Exactly solvable pieces for the spin-5/2 Heisenberg model on a six-coordinated hexagonal net, J = (1, −1, 1/2)

Spins 5/2 sit on an infinite six-coordinated hexagonal net. Its 3D cell has six sites (A1 to A6), and A1(0,0,1) is A1 shifted by (0,0,1) cells. Each cell's 18 bonds form three symmetry classes:
class 1, J₁ = 1: A1–A1(0,0,1), A2–A2(0,0,1), A3–A3(0,0,1), A4–A4(0,0,1), A5–A5(0,0,1), A6–A6(0,0,1) (making chains)
class 2, J₂ = −1: A1–A2, A1–A4(0,0,1), A2–A4, A3–A5, A3–A6, A5–A6(0,0,1) (making chains)
class 3, J₃ = 1/2: A1–A3(1,0,1), A1–A5(0,−1,0), A2–A3, A2–A6(0,−1,1), A4–A5, A4–A6(1,0,0) (making chains)
H = Σ J Sᵢ·Sⱼ counts each bond once, with ħ = 1. Bound the ground-state energy per site, e.

Decimal bounds are rounded outwards (lower ones down, upper ones up). Gaps and percentages come from the printed numbers.

Let cₖ be the mean of ⟨S·S⟩ over class k. The classes have 1, 1 and 1 bonds per site, so e = c₁ − c₂ + (1/2)c₃. An operator inequality on a small piece, averaged over its symmetry copies, constrains c₁, c₂ and c₃ in any state. Minimizing e under such constraints gives a lower bound. A piece's sites are numbered as listed, and a sum of spins shares its letter with its quantum number.

Single bonds allow −35/4 ≤ c₁, c₂, c₃ ≤ 25/4, so e ≥ −155/8, with the optimum c = (−35/4, 25/4, −35/4).

Stars.
(a) On the three-arm star {A1, A1(0,0,1), A1(0,0,−1), A5(0,−1,0)}, K = S₂+S₃+S₄ and T = S₁+K give S₁·K = (1/2)T(T+1) − (1/2)K(K+1) − 35/8, with minimum −85/4 at (K, T) = (15/2, 5) (next −75/4 at (13/2, 4), then −65/4 at (11/2, 3)). Its bonds 1–2, 1–3 (class 1) and 1–4 (class 3) give 2c₁ + c₃ ≥ −85/4, which the last optimum's −105/4 violates.
By c₂ ≤ 25/4 and (a), e = (−c₂) + (1/2)(2c₁ + c₃) ≥ −25/4 − 85/8 = −135/8, now at c = (−15/2, 25/4, −25/4).

Complete multipartite pieces.
(b) On the square {A1, A3(1,0,0), A1(0,0,−1), A3(1,0,1)} (opposite corners first), K = S₁+S₂, L = S₃+S₄ and T = K+L give K·L = (1/2)T(T+1) − (1/2)L(L+1) − (1/2)K(K+1), with minimum −30 at (K, L, T) = (5, 5, 0) (next −29 at (5, 5, 1)). Its bonds 1–3, 2–4 (class 1) and 1–4, 2–3 (class 3) give 2c₁ + 2c₃ ≥ −30, which the last optimum's −55/2 satisfies.
They gain nothing, as c = (−15/2, 25/4, −25/4) still satisfies all 5 inequalities kept for these pieces. The others aren't listed here.

Trial states give upper bounds.
Point the spins in a plane, with A1 at 0°, A2 at 60°, A3 at 240°, A4 at 120°, A5 at 300°, A6 at 180°, and turn them by 120°, 120° and 180° per cell along the three axes. Then c₁ = (25/4)cos 180°, c₂ = (25/4)cos 60° and c₃ = (25/4)cos 180°, so e ≤ −25/2 = −12.5.
Put A3 and A5 down and A1, A2, A4 and A6 up, reversing with each step along the first or third axis. Then 6 of 6, 2 of 6 and 6 of 6 bonds are antiparallel, so c = (−25/4, 25/12, −25/4) and e ≤ −275/24 < −11.4583.
On each antiparallel bond of class 1 or 3, with i up and j down, now apply exp(−2iθ SˣᵢSʸⱼ), and write s = sin θ, u = cos θ. These gates commute, and a partner of spin S shortens a site's mean spin by u^(2S). Summing 2S over a site's partners gives m = 20. With g = uᵐ⁻¹, a gated bond's ⟨S·S⟩ is multiplied by gᵢgⱼ + s(gᵢ + gⱼ), and any other's by u^(2S) for each partner that its ends don't share:
  c₁ = −(25/4)u³⁸ − (25/2)su¹⁹
  c₂ = (25/12)u⁴⁰
  c₃ = −(25/4)u³⁸ − (25/2)su¹⁹
At s = 0.04, c ≈ (−6.55516, 2.01767, −6.55516) and e ≤ −11.8504.

Each row keeps the pieces above it, except in the last column. Gaps run from the exact fractions above to the −25/2 of the coplanar state, relative to its magnitude.
pieces added | inequalities kept for these pieces (the strongest for each left side) | e ≥ | gap | e ≥ from these and single bonds
single bonds | 6 | −19.3750 | 55% | −19.3750
stars | 16 | −16.8750 | 35% | −16.8750
complete multipartite pieces | 5 | −16.8750 | 35% | −18.1250
The last column also rests on:
  for complete multipartite pieces, e = (1/2)c₁ + (−c₂) + (1/4)(2c₁ + 2c₃) ≥ −35/8 − 25/4 − 15/2 = −145/8
Of the inequalities kept in all rows together, 19 aren't printed above, as no bound in the table needs them.

So −16.8750 ≤ e ≤ −12.5000. The coplanar state, with c = (−25/4, 25/8, −25/4), leaves slack 25/8 in c₂ ≤ 25/4 and 5/2 in (a). Multiplied by 1 and 1/2, that is 71% and 29% of the gap of 35/8. With e ≤ −25/2, the inequalities above force c₁ ≤ −1.875; c₂ ≥ 1.875; c₃ ≤ 5.000.

Varying J₃ alone also uses:
  2c₁ ≥ −15, from equal weights on the two-arm star {A1, A1(0,0,1), A1(0,0,−1)}
  c₁ + 2c₃ ≥ −85/4, from equal weights on the three-arm star {A1, A1(0,0,1), A5(0,−1,0), A3(1,0,1)}
  2c₁ + 2c₃ ≥ −55/2, from equal weights on the four-arm star {A1, A1(0,0,1), A1(0,0,−1), A5(0,−1,0), A3(1,0,1)}
The bound is then a broken line:
J₃ | optimal c | e ≥
0 to 1 | (−15/2, 25/4, −25/4) | −55/4 − (25/4)J₃
1 to 2 | (−25/4, 25/4, −15/2) | −25/2 − (15/2)J₃